Spectral gap of a quantum graph with 14 vertices and 16 wires

The wires are DK, EL of length 1; AB, AI, CD, CF, DH, EH, GH of length 2; AJ, BC, BE, FG, GM, IN of length 3; FI of length 4. The Hamiltonian is −d²/dx², with ψ continuous and outgoing slopes that add up to zero at each vertex, so λ₁ = 0. Bound the gap λ₂. Does deleting a wire raise it or lower it?

Bounds are rounded outwards (lower ones down, upper ones up). Percentages and ratios come from the printed bounds.

Cutting AJ, DK, EL, GM or IN disconnects the graph, so rearrangement compares it only with an interval of the same length 38 (Nicaise): λ₂ ≥ π²/1444 ≥ 0.00683.

From above, take ψ linear on each wire, with A = 6, B = 1, C = −2, D = −4, E = −3, F = −1, G = −6, H = −5, I = 7, J = 8, K = −4, L = −3, M = −8, N = 9.

wire | ℓ | ∫ψ′² | ∫ψ | ∫ψ²
AB | 2 | 25/2 | 7 | 86/3
AI | 2 | 1/2 | 13 | 254/3
AJ | 3 | 4/3 | 21 | 148
BC | 3 | 3 | −3/2 | 3
BE | 3 | 16/3 | −3 | 7
CD | 2 | 2 | −6 | 56/3
CF | 2 | 1/2 | −3 | 14/3
DH | 2 | 1/2 | −9 | 122/3
DK | 1 | 0 | −4 | 16
EH | 2 | 2 | −8 | 98/3
EL | 1 | 0 | −3 | 9
FG | 3 | 25/3 | −21/2 | 43
FI | 4 | 16 | 12 | 172/3
GH | 2 | 1/2 | −11 | 182/3
GM | 3 | 4/3 | −21 | 148
IN | 3 | 4/3 | 24 | 193
all | 38 | 331/6 | −3 | 895

With its mean removed, λ₂ ≤ (331/6)/(895 − (−3)²/38) = 6289/102003 ≤ 0.06166.

On all such functions, ∫ψ′² − 0.06∫ψ² has the diagonal (1.193, 1.007, 1.193, 1.9, 1.713, 0.9033, 1.007, 1.38, 0.9033, 0.2733, 0.98, 0.98, 0.2733, 0.2733) and the off-diagonals −1.01 for ℓ = 1, −0.52 for ℓ = 2, −0.3633 for ℓ = 3 and −0.29 for ℓ = 4. Of its pivots 1.19, 0.780, 1.02, 1.64, 1.51, 0.590, 0.783, 0.542, 0.134, −0.581, 0.530, 0.480, 0.140, 0.013, one is negative, so these functions' gap exceeds 0.06. The rest of a general ψ vanishes at the vertices, adds its energy without a cross term, and costs at least π²/16. By Cauchy–Schwarz, 1/λ₂ ≤ 1/0.06 + 16/π², so λ₂ ≥ 0.05468. Dividing the wires into equal elements, the same two arguments give:

length | nodes | lower | upper | width/upper | time
1 | 36 | 0.05900 | 0.05936 | 0.61% | 3 ms
1/2 | 74 | 0.059048 | 0.059137 | 0.15% | 7 ms
1/4 | 150 | 0.059060 | 0.059083 | 0.039% | 20 ms
1/8 | 302 | 0.0590631 | 0.0590688 | 0.0096% | 90 ms

On a wire of length ℓ, a solution of energy k² is fixed by its end values, which allows an exact count. The number of levels below k² is Σ⌊kℓ/π⌋ plus the number of negative Gaussian pivots of the vertex matrix with diagonal Σ cot kℓ and off-diagonals −1/sin kℓ.

Here every kℓ is below π, so only the pivots count.

k | pivots, A to N | count
0.24303 | 4.90, 3.20, 4.20, 6.73, 6.20, 2.40, 3.19, 2.19, 0.396, −3.71, 2.06, 1.92, 0.549, 2.7×10⁻⁵ | 1
0.24304 | 4.90, 3.20, 4.20, 6.73, 6.20, 2.40, 3.19, 2.19, 0.395, −3.72, 2.06, 1.92, 0.549, −0.00020 | 2

The count alone gives 0.0590635 ≤ λ₂ ≤ 0.0590685, and its lower bound is 8.6 times the first one.

Deleting a wire removes both a connection and some length. The same count is repeated for each wire that lies on a loop.

deleted | trial ψ at its vertices | new λ₂ ≥ | new λ₂ ≤ | change of midpoint
FI | −1, 7 | 0.033850 | 0.033851 | −43%
AB | 6, 1 | 0.024905 | 0.024906 | −58%
FG | −1, −6 | 0.042163 | 0.042164 | −29%
BE | 1, −3 | 0.042214 | 0.042215 | −29%
BC | 1, −2 | 0.049272 | 0.049273 | −17%
CD | −2, −4 | 0.049601 | 0.049602 | −16%
EH | −3, −5 | 0.044742 | 0.044744 | −24%
AI | 6, 7 | 0.037389 | 0.037390 | −37%
CF | −2, −1 | 0.057152 | 0.057153 | −3.2%
DH | −4, −5 | 0.058348 | 0.058349 | −1.2%
GH | −6, −5 | 0.047778 | 0.047779 | −19%

Among these, the largest fall is 58%, for AB.